CO¹³⁺ at a bond length of 0.15: from a local energy fitted at a few configurations to a proof

An electron moves around two fixed nuclei on the z axis: A, of charge 8, at z = −0.075, and B, of charge 6, at z = 0.075. Its distances are a from A and b from B. E is the ground-state energy. In atomic units, without the constant Coulomb energy between A and B,
  H = −∇²/2 + V, with V = −8/a − 6/b.
A large variational calculation gives E ≈ −70.5995 (computed), and the continuum starts at 0. The task is to prove a lower bound without a basis set.

Use the prolate spheroidal coordinates λ = 20(a + b)/3 and μ = 20(a − b)/3, and let p = λ² − μ², so that λ ≥ 1, −1 ≤ μ ≤ 1 and V = 80μ/(3p) − 560λ/(3p). The lowest state is unique and has no nodes, so it is a function of λ and μ. With Δ = ∇²,
  |∇λ|² = 1600(λ² − 1)/(9p), |∇μ|² = 1600(1 − μ²)/(9p), ∇λ·∇μ = 0, Δλ = 3200λ/(9p), Δμ = −3200μ/(9p).

The local energy of φ = exp(−S) is
  W = Hφ/φ = V + ΔS/2 − |∇S|²/2.
For any state ψ of this form, integration by parts gives ⟨ψ|H − W|ψ⟩ = ∫|∇ψ − ψ∇φ/φ|²/2 ≥ 0, so E ≥ inf W (Barta's inequality). Here S must be finite inside the region. It may have cusps, but no kink across a surface, which would add a delta function to W. It is easy to choose the coefficients that maximize the lowest W on a sample of configurations, but that proves nothing, since the optimum tends to push W down wherever it is not sampled. So minimize W numerically to find a counterexample, a simple configuration where W is lower, add it to the sample, and optimize again. The coefficients are rounded one at a time, optimizing the rest again. Rounding can lower W a little. The final bound is a round number just below inf W, and its gap to E comes from the printed numbers. Where W can diverge, the constraint is that its leading coefficient is not negative. Limits are for ε → 0⁺.

Take S = αλ + βμ + γμ²/(5 + λ) + δμ²/(1 + λ), for which
  ∂S/∂λ = α − δμ²/(1 + λ)² − γμ²/(5 + λ)²,
  ∂S/∂μ = β + 2δμ/(1 + λ) + 2γμ/(5 + λ),
  ΔS = 3200αλ/(9p) − 3200βμ/(9p) + 3200δ(1 − μ²)/(9p(1 + λ)) − 6400δμ²/(9p(1 + λ)) − 3200δλμ²/(9p(1 + λ)²) + 3200δμ²(λ² − 1)/(9p(1 + λ)³) + 3200γ(1 − μ²)/(9p(5 + λ)) − 6400γμ²/(9p(5 + λ)) − 3200γλμ²/(9p(5 + λ)²) + 3200γμ²(λ² − 1)/(9p(5 + λ)³).
The last two terms of S were picked by scanning about 30 simple ones, with constants sized from the variational wave function. That scan already optimized S over all configurations, and proved E ≥ −72.7 with
  S = 0.834λ + 0.17μ − 1.45μ²/(5 + λ) + 0.23μ²/(1 + λ).
Here the coefficients are found again from a sample, and the known optimum's gap to E sets how finely to round, and when to stop.

Begin with a sample of typical configurations, drawn at random from the variational wave function and moved to the nearest points of a coarse grid:
  λ = 1.2, μ = 0 (in the midplane): W ≈ −155.6 + 148.1α + 19.91γ + 56.12δ − (5.212α)² − (7.857β)²
  λ = 3, μ = 0 (in the midplane): W ≈ −62.2 + 59.3α + 2.47γ + 4.94δ − (8.89α)² − (3.14β)²
  λ = 2, μ = 0.5 (0.11 from B): W ≈ −96 + 94.8α − 23.7β + 1.31γ + 2.63δ − (8.43α − 0.043γ − 0.234δ)² − (4.22β + 0.602γ + 1.41δ)²
  λ = 1, μ = 0.5 (between A and B, 0.038 from B): W ≈ −231.1 + 237α − 118.5β + 8.23γ + 14.81δ − (9.428β + 1.571γ + 4.714δ)²
  λ = 2, μ = 0 (in the midplane): W ≈ −93.3 + 88.9α + 6.35γ + 14.8δ − (8.16α)² − (4.71β)²
  λ = 3, μ = −0.5 (0.19 from A): W ≈ −65.5 + 61α + 10.2β + 0.476γ + 0.952δ − (9.01α − 0.0352γ − 0.141δ)² − (2.76β − 0.345γ − 0.69δ)²
The last was added because the fit to the others overshot the computed E by too much.

Round 1. The best coefficients for the sample are about δ = −1.1, γ = 5.5, β = −0.17 and α = 0.536, and the lowest W in it is then −58.6. That is above the computed E, so W must be lower somewhere else.
A counterexample is λ = 1, μ = ε − 1 (at A), where
  εW → 800α/9 + 800β/9 − 2600γ/81 − 1000δ/9 − 320/3.
With these coefficients that is −130, so W → −∞. Add it to the sample.

Round 2. The best coefficients for the sample are about δ = −4.7, γ = 14.16, β = −0.138 and α = 0.577, and the lowest W in it is then −62.4. That is above the computed E, so W must be lower somewhere else.
A counterexample is λ = 1.01, μ = −1 (on the axis, 0.00075 from A), where
  W ≈ −10706.5 + 8933.11α + 8844.67β − 3189.81γ − 10989.9δ − (9.42809α − 0.261021γ − 2.33363δ)².
With these coefficients that is −450. Add it to the sample.

Round 3. The best coefficients for the sample are about δ = −4.8, γ = 14.4, β = −0.135 and α = 0.581, and the lowest W in it is then −62.5. That is above the computed E, so W must be lower somewhere else.
A counterexample is λ = 1.1, μ = −1 (on the axis, 0.0075 from A), where
  W ≈ −1100 + 931α + 847β − 302γ − 998δ − (9.43α − 0.253γ − 2.14δ)².
With these coefficients that is −379. Add it to the sample.

Round 4. The best coefficients for the sample are about δ = −5.4, γ = 15.54, β = −0.09 and α = 0.649, and the lowest W in it is then −64.9. That is above the computed E, so W must be lower somewhere else.
A counterexample is λ = 1.3, μ = −1 (on the axis, 0.023 from A), where
  W ≈ −390.3 + 334.9α + 257.6β − 89.52γ − 272.7δ − (9.428α − 0.2375γ − 1.782δ)².
With these coefficients that is −260. Add it to the sample.

Round 5. The best coefficients for the sample are about δ = −0.23, γ = −0.24, β = 0.108 and α = 0.822, and the lowest W in it is then −70.5.
A counterexample is λ = 2, μ = −1 (on the axis, 0.075 from A), where
  W ≈ −133.3 + 118.5α + 59.26β − 18.83γ − 46.09δ − (9.428α − 0.1924γ − 1.048δ)².
With these coefficients that is −79.0. Add it to the sample.

Round 6. The best coefficients for the sample are about δ = 0.18, γ = −1.28, β = 0.162 and α = 0.804, and the lowest W in it is then −71.0.
A counterexample is λ = 1 + ε, μ = 1 (at B), where
  εW → 800α/9 − 800β/9 − 2600γ/81 − 1000δ/9 − 80.
With these coefficients that is −1.8, so W → −∞. Add it to the sample.

Round 7. The best coefficients for the sample are about δ = 0.15, γ = −1.22, β = 0.162 and α = 0.81, and the lowest W in it is then −71.2.
A counterexample is λ = 1.3, μ = 1 (on the axis, 0.023 from B), where
  W ≈ −313 + 334.9α − 257.6β − 89.52γ − 272.7δ − (9.428α − 0.2375γ − 1.782δ)².
With these coefficients that is −73.8. Add it to the sample.

Round 8. The best coefficients for the sample are about δ = 0.19, γ = −1.34, β = 0.15 and α = 0.806, and the lowest W in it is then −71.2.
A counterexample is λ = 1, μ = −0.9 (between A and B, 0.0075 from A), where
  W ≈ −1108.77 + 935.673α + 842.105β − 244.055γ − 858.48δ − (9.42809β − 2.82843γ − 8.48528δ)².
With these coefficients that is −77.3. Add it to the sample.

Round 9. The best coefficients for the sample are about δ = 0.17, γ = −1.29, β = 0.152 and α = 0.808, and the lowest W in it is then −71.2.
A counterexample is λ = 1.2, μ = −0.7 (0.038 from A), where
  W ≈ −255.44 + 224.56α + 130.99β − 16.879γ − 58.924δ − (6.4164α − 0.08179γ − 0.64959δ)² − (6.9079β − 1.5599γ − 4.3959δ)².
With these coefficients that is −74.5. Add it to the sample.

Round 10. The best coefficients for the sample are about δ = 0.14, γ = −1.2, β = 0.163 and α = 0.82, and the lowest W in it is then −71.5.
A counterexample is λ = 2, μ = 1 (on the axis, 0.075 from B), where
  W ≈ −115.56 + 118.52α − 59.259β − 18.832γ − 46.091δ − (9.4281α − 0.19241γ − 1.0476δ)².
With these coefficients that is −73.0. Add it to the sample.

Round 11. The best coefficients for the sample are about δ = 0.17, γ = −1.31, β = 0.15 and α = 0.826, and the lowest W in it is then −71.7.
A counterexample is λ = 1.6, μ = −0.6 (0.075 from A), where
  W ≈ −143.03 + 129.29α + 48.485β − 1.8902γ − 6.7898δ − (7.9392α − 0.065613γ − 0.4228δ)² − (5.0851β − 0.92457γ − 2.347δ)².
With these coefficients that is −73.3. Add it to the sample.

Round 12. The best coefficients for the sample are about δ = 0.28, γ = −1.56, β = 0.16 and α = 0.85, and the lowest W in it is then −72.3.
A counterexample is λ = 2, μ = −0.6 (0.11 from A), where
  W ≈ −106.96 + 97.68α + 29.304β − 1.122γ − 3.256δ − (8.5592α − 0.062884γ − 0.34237δ)² − (3.9533β − 0.67771γ − 1.5813δ)².
With these coefficients that is −72.9. Add it to the sample.

Round 13. The best coefficients for the sample are about δ = 0.24, γ = −1.51, β = 0.177 and α = 0.832, and the lowest W in it is then −72.3.
A counterexample is λ = 1.7, μ = −0.4 (0.098 from A), where
  W ≈ −120.15 + 110.7α + 26.048β + 4.725γ + 11.112δ − (7.8446α − 0.02796γ − 0.17217δ)² − (5.2298β − 0.62445γ − 1.5496δ)².
With these coefficients that is −72.7. Add it to the sample.

Round 14. The best coefficients for the sample are about δ = 0.23, γ = −1.44, β = 0.167 and α = 0.835, and the lowest W in it is then −72.5.
No configuration is much lower now. With S = 0.835λ + 0.167μ − 1.44μ²/(5 + λ) + 0.23μ²/(1 + λ), the inequality W ≥ −72.7, with its denominators cleared, was verified rigorously for all configurations by Bernstein subdivision. That proves E ≥ −72.7, which leaves a gap of 2.1 to the computed E. This bound is the same as the one that the scan had already proved. Without rounding, the lowest W in the sample could reach −72.5 (computed). So no coefficients can give more than about that, and the rest of the gap needs more terms.